Zero-point energy of NCS⁻ with the exact kinetic energy

In NCS⁻, let ρ₁ and ρ₂ be the vectors from the central C to N and S, in units of 1.172 and 1.662 Å, and θ the angle between them. Put uᵢ = 1/|ρᵢ|, zᵢ = 1 − uᵢ and d = cos θ + 1. With the commonest isotopes and the centre of mass removed, in cm⁻¹,

H = −0.8764∇₁² − 0.1909∇₂² − (1.011∇₁ + 0.7131∇₂)² + V₁ + V₂ + (0.8764u₁² + 0.1909u₂²)(25700d + 9000d²) + W,
V₁ = 580000z₁² − 359000z₁³ + 2000000z₁⁶,
V₂ = 328000z₂² − 495000z₂³ + 30000000z₂⁶,
W = 76000z₁z₂.

The potential was fitted to B3LYP/def2-TZVPPD gradients near equilibrium, except for the sixth powers, which were added to keep each Vᵢ above most of its quadratic term. The rounded numbers define H. Bound the lowest of its levels E₀ ≤ E₁ ≤ … with zero angular momentum. All claims are about this model, not about experiment.

Bounds, including any figure marked "at least", are rounded outwards (lower ones down, upper ones up), and the coefficients of inequalities in the safe direction. Gaps and percentages come from the printed bounds.

Three steps lead to a solvable operator below H. The term with the sum of gradients is the central C atom's kinetic energy, which is nonnegative and is dropped. By Sturm's theorem V₁ ≥ 484000z₁² and V₂ ≥ 268000z₂². And completing squares, 76000z₁z₂ ≥ −30100z₁² − 48000z₂².

At zero angular momentum ψ depends only on the lengths ρᵢ and on c = cos θ, and on ρ₁ρ₂ψ each −∇ᵢ² acts as −∂²/∂ρᵢ² + uᵢ²L², with L² = −∂_c(1 − c²)∂_c. What is left therefore separates, since both bonds see the same angular operator L² + 25700d + 9000d². Its lowest levels λ are at least 226.56 and 681.07, as found in Legendre polynomials with the potential among high degrees replaced by its minimum.

Each bond is then a Kratzer problem k(−∂²/∂ρ² + λu²) + Dz², with levels D(1 − g/n²) for g = D/k and n = v + ½ + √(g + λ + ¼), v = 0, 1, …. For C–N, k = 0.8764 and D = 484000 − 30100 = 453900, so g ≈ 517914 and the lowest has n − √g ≈ 0.657564 and an energy of at least 828.33. For C–S, k = 0.1909 and D = 268000 − 48000 = 220000, so g ≈ 1152440 and the lowest has n − √g ≈ 0.605634 and an energy of at least 248.02. Adding the two bonds' energies at the same λ, for quanta (v₁, v₂, angular), gives E₀ ≥ 1076.35 from (0, 0, 0), E₁ ≥ 1484.95 from (0, 1, 0), E₂ ≥ 1559.72 from (0, 0, 1) and E₃ ≥ 1892.42 from (0, 2, 0) (200 ms).

That bound on E₀ is 824 under the best upper bound below, or 43% of E₀. In the best trial state below (uncertified), the central atom's kinetic energy accounts for 525 of it, the lowered stretching curves for 123 and the cross terms for 39; the other 137 is gained by relaxing the state.

Temple's inequality needs a bound on E₁ above E₀ ≈ 1900.1, and 1484.95 is below it. Call the separable operator H₀. The levels of H₀ + t(H − H₀) rise with t, so a lower bound at one t holds at all larger t, and for H. If at some t a level's Ritz value is under the known bound on the next, Lehmann's method bounds that level and all lower ones from below. Starting from the separable state (0, 3, 0), with 520 functions (20 s):

t | known | Ritz value of the level beneath, at this t | new bounds
0.08 | E₆ ≥ 2298.75 | 2230.6 | E₅ ≥ 2230.6
0.1 | E₅ ≥ 2230.6 | 2192.2 | E₄ ≥ 2192.1
0.12 | E₄ ≥ 2192.1 | 2148.6 | E₃ ≥ 2148.5
0.36 | E₃ ≥ 2148.5 | 2103.5 | E₂ ≥ 2103.4
0.44 | E₂ ≥ 2103.4 | 2075.6 | E₁ ≥ 2075.5

Now take ρ₁^553.8 exp(−553ρ₁) ρ₂^686.3 exp(−685ρ₂) (1 − cos θ)^116 times a polynomial in ρ₁, ρ₂ and cos θ. All integrals are rational multiples of its norm (2.7 s). The Ritz energy ε is an upper bound, and with E₁ ≥ 2075.5 and the variance σ², Temple's lower bound is ε − σ²/(2075.5 − ε), provided that the denominator is positive.

degree | functions | ε | σ² | Temple's bound | gap/E₀
0 | 1 | 1993.3 | 252600 | below 0 | –
2 | 10 | 1908 | 31470 | 1720 | 9.9%
4 | 35 | 1901 | 3399 | 1881 | 1.1%
6 | 84 | 1900.2 | 362.3 | 1898.0 | 0.12%
8 | 165 | 1900.07 | 40.07 | 1899.83 | 0.013%
10 | 286 | 1900.063 | 4.408 | 1900.037 | 0.0014%

So 1900.037 ≤ E₀ ≤ 1900.063 for NCS⁻. The harmonic frequencies of this H are 2137.46, 730.95, 470.77 and 470.77, and half their sum, 1904.975, is too high by at least 4.9. The best state has ⟨z₁⟩ = 0.00300, ⟨z₂⟩ = 0.00280 and ⟨d⟩ = 0.0085, uncertified.

Gaps and ratios use the printed bounds unless stated. Intermediate decimals and uncertified values are each rounded from full precision, but the half sum and the gain from relaxing use the printed ones. The final lower bound is the row of degree 10.